Anharmonic zero-point energy of PF₂

In dimensionless normal coordinates q ∈ ℝ³, without rotational and Coriolis terms, model PF₂ by H = Σωᵢ(pᵢ² + qᵢ²)/2 + V₃ + V₄ + 0.008Σqᵢ⁶, with pᵢ = −i∂ᵢ. In cm⁻¹, ω₁ = 846 (P–F stretch), ω₂ = 829 (P–F stretch) and ω₃ = 353 (bend), and

V₃ = −29q₁³ − 18q₁²q₃ − 106q₁q₂² − 10q₃³,
V₄ = 1.3q₁⁴ + 12q₁²q₂² − 1.9q₁²q₃² + 1.9q₂⁴ − 3.8q₂²q₃² + 0.62q₃⁴.

These are the leading terms, rounded, of a fit to B3LYP/def2-TZVPP gradients, and the sextic wall is added by hand. Bound the lowest eigenvalue E. All claims are about this model, not about experiment.

Bounds, including any figure marked "at least", are rounded outwards (lower ones down, upper ones up), and the threshold for t is rounded up. Widths and percentages come from the printed numbers.

The wall is needed. Without it, the potential along q = t(0, 1, 1) is 591t² − 10t³ − 1.28t⁴, negative beyond t = 18.0, so a wave packet moved out there has arbitrarily low energy.

The harmonic ground state has energy 1014, plus ¾(1.3 + 1.9 + 0.62) + ¼(12 − 1.9 − 3.8) = 4.44 from V₄ and 0.045 from the wall. So E ≤ 1018.485. At second order, V₃'s mean slopes lower this by 96.5²/1692 + 24²/706 = 6.320, and its three-quantum states by 1.481 (1.122 from q₁q₂²). The result, 1010.684, is no bound.

For polynomials Wᵢ(q), ‖(∂ᵢ + Wᵢ)ψ‖² ≥ 0 says that pᵢ² ≥ ∂ᵢWᵢ − Wᵢ². So E ≥ L if the potential plus Σωᵢ(∂ᵢWᵢ − Wᵢ²)/2 − L is a sum of squares. A semidefinite program finds W and Gram matrices of sizes 13 and 7, which are then made exact and checked. The slack is the distance from L to the best upper bound, 1010.78, relative to the 7.71 by which the harmonic state lies above that.

terms in Wᵢ | coefficients | L | slack | time
linear | 7 | 720.0 | 3770% | 100 ms
linear, and qᵢ², qᵢ³ | 12 | 911.3 | 1290% | 100 ms
any quadratic (without qᵢ³) | 17 | 989.1 | 281% | 100 ms
cubic in qᵢ and one other mode | 30 | 1009.4 | 18% | 100 ms
any cubic | 33 | 1009.4 | 18% | 100 ms

Ritz's method gives E ≤ 1012.23 with up to 2 quanta (10 states), 1010.79 with up to 4 quanta (35 states) and 1010.78 with up to 6 quanta (84 states). Up to 14 quanta change none of these digits.

The last certificate's largest terms are

W₁ ≈ 0.999q₁ − 0.077 − 0.038q₂² − 0.034q₁² − 0.011q₁q₃
W₂ ≈ q₂ − 0.088q₁q₂ + 0.007q₂q₃ + 0.002q₁²q₂ − 0.002q₂q₃²
W₃ ≈ 0.997q₃ − 0.034 − 0.028q₃² − 0.025q₁² − 0.018q₂²

To first order, −106q₁q₂² calls for 2·(−106)/2504 = −0.085 as the coefficient of q₁q₂ in W₂; the optimum has −0.088. The dual program is a relaxation: it minimizes the energy over moments of q that obey just these inequalities. The next table gives the fall in L when one Wᵢ alone is kept linear, and uncertified moments for linear W / cubic W / the best Ritz state.

mode | loss | ⟨q⟩ | ⟨q²⟩ | ⟨q⁴⟩
1 (846) | 76 | 0.051 / 0.114 / 0.114 | 0.691 / 0.519 / 0.517 | 20.71 / 0.63 / 0.81
2 (829) | 83 | 0 | 0.728 / 0.506 / 0.505 | 38.80 / 0.55 / 0.77
3 (353) | 15 | 0.097 / 0.070 / 0.070 | 1.064 / 0.510 / 0.510 | 84.10 / 0.77 / 0.78

Of the first row's slack, the second row (one-mode terms) removes 66%, and the fourth (those and pairs of modes) 99.53%. For this model of PF₂, 1009.4 ≤ E ≤ 1010.78, a width of 0.14% of E. The harmonic value 1014 is too high by at least 3.2, and the second-order one is not excluded. With the wall raised from 0.008, the same methods give [1010.09, 1010.88] (width 0.79) at 0.024 and [1010.69, 1011.22] (width 0.53) at 0.08.

Gaps and ratios use the printed bounds unless stated. Intermediate decimals and uncertified values are each rounded from full precision, but the second-order result uses the printed terms. The final lower bound is the row 'any cubic', and needs its whole certificate, not just the terms printed.